Second-order bounds on the spatial extent of BCN

BCN is linear, in the order B–C–N along z. It has B–C = 1.57 Å and C–N = 1.16 Å. Ĥ is the Coulomb Hamiltonian of 8 electrons (10 more are frozen) in 9 orbitals: 6σ² 1π⁴ 7σ² of Hartree–Fock (RHF) in cc-pVDZ, and the lowest 5 of the 6 virtual combinations closest to the STO-3G space. Its rounded integrals define a finite-basis problem, not the continuum one. Energies are in Eh, with totals counted from E(RHF) = −116.883 Eh. The Fock levels are 6σ −0.613 (89% on N), 1π −0.519 (50% on N), 7σ −0.395 (93% on B), 2π 0.089 (74% on B), 3π 0.347 (46% on C) and 8σ 0.495 (55% on B). Percentages are uncertified weights of orbitals on atoms and, below, of vectors in excitations i → a of the RHF determinant (only the largest are listed).

ψ is the lowest of 1386 ¹A₁ states (in C₂v), and A is the spatial extent, Σr² over the 8 active electrons, about the centre of nuclear charge (in a₀²). Operators are projected on these states. Enclose ⟨A⟩ in ψ with a width quadratic in the error of the trial states φ: configuration interaction truncated by excitation rank. A sharp floor under the second level may be used. Bounds are rounded outwards. Widths are taken from the printed bounds; other table entries, intermediate steps and diagnostics use unrounded values.

As exceptions, shares of the width and ratios quoted in the text come from the printed numbers. The bound s on the sine of φ's angle to ψ is rounded up.

The one-electron matrix of A has the rounded eigenvalues 2.86 (×2), 5.71, 6.89 (×2), 8.77, 12.46 (×2), 19.96. Filling the unrounded ones from either end with 4 pairs gives A₋ = 36.6 ≤ A ≤ A₊ = 107.4. The second ¹A₁ level (71% 1π → 2π), rounded down, is β = 0.202. A verified Cholesky factorization of Ĥ − β plus a rank-one term proves that only ψ lies below it (this step needs the whole matrix, and is not timed below). Let E and a be the means in φ, r = (Ĥ − E)φ, σ = ‖r‖ and f = (A − a)φ. By Temple and Eckart, the sine of φ's angle to ψ is at most s = σ/√(σ² + (β − E)²).

For x ⊥ φ, subtracting [Ĥ, |x⟩⟨φ| − |φ⟩⟨x|] from A leaves ⟨A⟩ unchanged since ψ is an eigenstate (the hypervirial theorem). In φ, the mean becomes a′ = a − 2⟨r, x⟩ and the spread ρ = ‖f − Kx‖, where K is Ĥ − E projected off φ. Splitting ψ along and across φ then puts ⟨A⟩ between a′ ∓ 2sρ + s²(A∓ − a′ ∓ 2σ‖x‖), and solving Kx ≈ f removes the term linear in s.

CISDTQ5 has E = −0.1128 and σ = 0.02178, so s = 0.02178/√(0.02178² + 0.3148²) ≈ 0.0691. It has a = 75.401, ‖f‖ = 7.073 and ⟨r, f⟩ = 8.86×10⁻⁵. On f, K has mean 0.62927 and root mean square 0.64742, so the best multiple is x = (0.62927/0.64742²) f = 1.50 f, with ρ = 7.073×√(1 − (0.62927/0.64742)²) ≈ 1.66. With x minimizing ρ among m vectors f, Kf, …:
m | ms | ρ | ‖x‖ | a′ | 2sρ | lower | upper
0 | – | 7.07 | 0 | 75.401 | 0.976 | 74.2 | 76.6
1 | 4 | 1.66 | 10.6 | 75.401 | 0.230 | 74.98 | 75.79
2 | 8 | 1.07 | 11.3 | 75.388 | 0.148 | 75.05 | 75.70
4 | 12 | 0.415 | 12.0 | 75.392 | 0.0573 | 75.14 | 75.61
8 | 17 | 0.0948 | 12.3 | 75.392 | 0.0131 | 75.19 | 75.56
16 | 25 | 0.00297 | 12.3 | 75.392 | 0.000410 | 75.20 | 75.55
32 | 39 | 9.46×10⁻⁷ | 12.3 | 75.392 | 1.31×10⁻⁷ | 75.20 | 75.55

At m = 8 the bounds are 75.392 − 0.0131 − 0.00476×(38.79 + 0.53) and 75.392 + 0.0131 + 0.00476×(32.01 + 0.53). The two terms in ρ are then 7.1% of the width, against 81% at m = 0. The last x is 49% 7σ → 8σ, 22% 7σ² → 2π² and 12% 1π → 3π, and its largest contributions to a′ − a are −0.0033 (1π⁴ 7σ² → 2π² 3π⁴), −0.0031 (1π⁴ 7σ² → 2π³ 3π³) and −0.00085 (1π⁴ 7σ² → 2π⁴ 3π²).

Diagonalization gives 75.3905, from which these errors are counted. Each row uses the first m within 15% of its best width (before clipping to A's range), and the last column divides its width by 0.868, the distance from RHF's 76.259 to the uncertified true 75.391 (A₋ or A₊ marks a bound no better than that):
φ | dimension | σ | s | error of a | of the last a′ | width at m = 0 | m used | lower | upper | relative width
RHF | 1 | 0.365 | 0.875 | 0.87 | 0.57 | 71 | 1 | A₋ | A₊ | 82
CISD | 68 | 0.127 | 0.385 | 0.22 | 0.051 | 22 | 4 | 68 | 82 | 16
CISDT | 280 | 0.120 | 0.365 | 0.22 | 0.046 | 20 | 4 | 69 | 81 | 14
CISDTQ | 726 | 0.0265 | 0.0839 | 0.010 | 0.0015 | 3.0 | 8 | 75.09 | 75.65 | 0.65
CISDTQ5 | 1128 | 0.0218 | 0.0691 | 0.010 | 0.0012 | 2.4 | 8 | 75.19 | 75.56 | 0.43
CISDTQ56 | 1339 | 0.00217 | 0.00690 | 2.2×10⁻⁵ | 5.0×10⁻⁶ | 0.20 | 16 | 75.3886 | 75.3922 | 0.0041

From CISD to CISDTQ56, s falls 56-fold, the plain width 110-fold and the corrected one 3900-fold. The RHF value, 76.25881, is first excluded by CISDTQ, and CISDTQ56 proves that correlation in this space lowers ⟨A⟩ by 0.8666 to 0.8703 a₀². Of the uncertified shift, −0.868, changes of occupation (chiefly 6σ −0.011, 1π −0.133, 7σ −0.093, 2π +0.135 and 3π +0.095) supply −0.455. The other −0.413 is off-diagonal, A_pq times the density matrix, with its largest terms from 2π–3π (4×3.24×(−0.0160) ≈ −0.21), 7σ–8σ (2×3.90×(−0.0250) ≈ −0.20) and 1π–3π (4×2.26×0.00694 ≈ 0.063).

Changing C–N from 1.16 Å, with new orbitals, CISDTQ56 gives:
C–N | RHF | range | s | m | ρ | a′ | lower | upper
1.00 Å | 71.13 | [33.5, 102.1] | 0.0026 | 16 | 0.0012 | 70.32594 | 70.32570 | 70.32616
1.40 Å | 83.28 | [39.9, 114.9] | 0.030 | 8 | 0.082 | 82.235 | 82.193 | 82.269
1.60 Å | 88.91 | [41.4, 122] | 0.073 | 8 | 0.12 | 87.52 | 87.25 | 87.72
1.90 Å | 98.12 | [44.7, 134.4] | 0.19 | 8 | 0.35 | 95.7 | 93.7 | 97.3

So ⟨A⟩ rises at each step from 1.00 Å to 1.90 Å.